Completing the square for H₅⁴⁺ as a piece of the body-centred cubic lattice

Nuclei 1–5, each of charge 1, are fixed at (0,0,0), (0,0,2), (1,1,1), (2,2,0) and (2,2,2), in units of 4/√3. An electron in ℝ³, at distances r₁, …, r₅ from them, has H = −½Δ − 1/r₁ − … − 1/r₅ in atomic units. We bound its ground energy E from below by an inequality that holds point by point.

Bounds are rounded outwards (lower ones down, upper ones up). Gaps, and the percentages of them closed, come from the printed numbers.

For any real vector field F, ‖∇ψ + Fψ‖² ≥ 0 shows that E is at least the infimum of W = V + ½div F − ½|F|², V being H's potential. With unit vectors uᵢ pointing away from the nuclei, div uᵢ = 2/rᵢ. So F = u₁ + u₂ + u₃ + u₄ + u₅ cancels V exactly, but reaches |F| = 5 far away and proves only E ≥ −12.5.

The point group D₂h makes the sites within {1,2,4,5} equivalent. The distances are
site | to 1 | to 2 | to 3 | to 4 | to 5
1 | 0 | 4.62 | 4 | 6.53 | 8
3 | 4 | 4 | 0 | 4 | 4

Keep those cusps but let F = Σ fᵢuᵢ weaken with tᵢ = rᵢ/(rᵢ + 4). Then V + ½div F = Σ [(fᵢ − Zᵢ)/rᵢ + ½uᵢ·∇fᵢ], Zᵢ being the charges. Tuning the coefficients, and then searching among round ones nearby, gives
f₁ = 1 − 3.5t₁ − 5.2t₁² + 0.7t₁t₂ + 3.3t₁t₃ + 0.8t₁t₄ − 0.8t₁t₅,
f₃ = 1 + 0.7t₃ + 0.7t₃² + 3.5t₃(t₁+t₂+t₄+t₅),
and the others by symmetry. Far away every t is 1, so Σ fᵢ = 4×(−3.7) + 16.4 = 1.6 and W = −1.28. At some nearer points, in floating point, with W from the two rounded columns before it:
point | all tᵢ | all fᵢ | V + ½div F | ½F² | W
midway 1–3 | 0.33 0.49 0.33 0.56 0.60 | −0.28 −1.29 3.62 −1.79 −2.00 | −1.275 | 0.120 | −1.395
midway 1–2 | 0.37 0.37 0.45 0.63 0.63 | −0.34 −0.34 4.60 −2.09 −2.09 | −1.241 | 0.222 | −1.463
midway 1–4 | 0.45 0.59 0.37 0.45 0.59 | −0.95 −1.88 4.00 −0.95 −1.88 | −1.093 | 0.437 | −1.530
4 beyond 1, seen from the centroid | 0.50 0.66 0.67 0.72 0.75 | −0.73 −1.85 7.90 −2.31 −2.43 | −0.578 | 0.485 | −1.063
At a nucleus W stays finite, but can depend on the direction of approach: −1.50 ± 0.07 at 1 and −1.48 at 3. The lowest value that a search finds is −1.5712, at the distances 8.5, 7.3, 4.5, 4.5, 0.80 from the nuclei. Points prove nothing between them, so interval arithmetic covers space, up to symmetry, with about 800000 boxes, and proves W ≥ −1.572 in all of them and beyond. Hence E ≥ −1.572.

W is concave in the coefficients, so tuning them is a convex problem. The proved floors below come from unrounded coefficients, tuned with a penalty on their size and a margin far away to spare boxes; the last column is the optimum without those, on sample points and uncertified. If ten million boxes give no proof, the penalty is raised, and the table counts only the last try. Gaps are measured from the top of −1.5144 ≤ E ≤ −1.5101, which 18 Sturmian shells give in 3.4 s.
terms in fᵢ | coefficients | E ≥ | gap/(−E) | boxes | time | optimum
tᵢ | 2 | −2.26 | 50% | 2000 | 0.5 s | −2.23
up to tᵢ² | 4 | −2.04 | 35% | 50000 | 0.7 s | −2.02
up to tᵢ⁴ | 8 | −1.65 | 9.3% | 300000 | 1.6 s | −1.63
up to tᵢ², tᵢtⱼ | 9 | −1.554 | 2.9% | 5000000 | 30 s | −1.553
up to tᵢ³, tᵢtⱼ | 11 | −1.552 | 2.8% | 1000000 | 7.0 s | −1.549
up to tᵢ⁴, tᵢtⱼ, tᵢ²tⱼ, tᵢtⱼ² | 23 | −1.532 | 1.5% | 4000000 | 22 s | −1.519

From the optimum −2.02, two more powers of tᵢ close 76% of the gap, and the products tᵢtⱼ instead close 92%. Leaving out one product and its symmetric partners lowers the optimum −1.553 to −1.618 for t₁t₃ (4 apart), but widens the fourth row's optimal gap by under a fifth for t₁t₂ (4.62 apart), t₁t₄ (6.53 apart) or t₁t₅ (8 apart).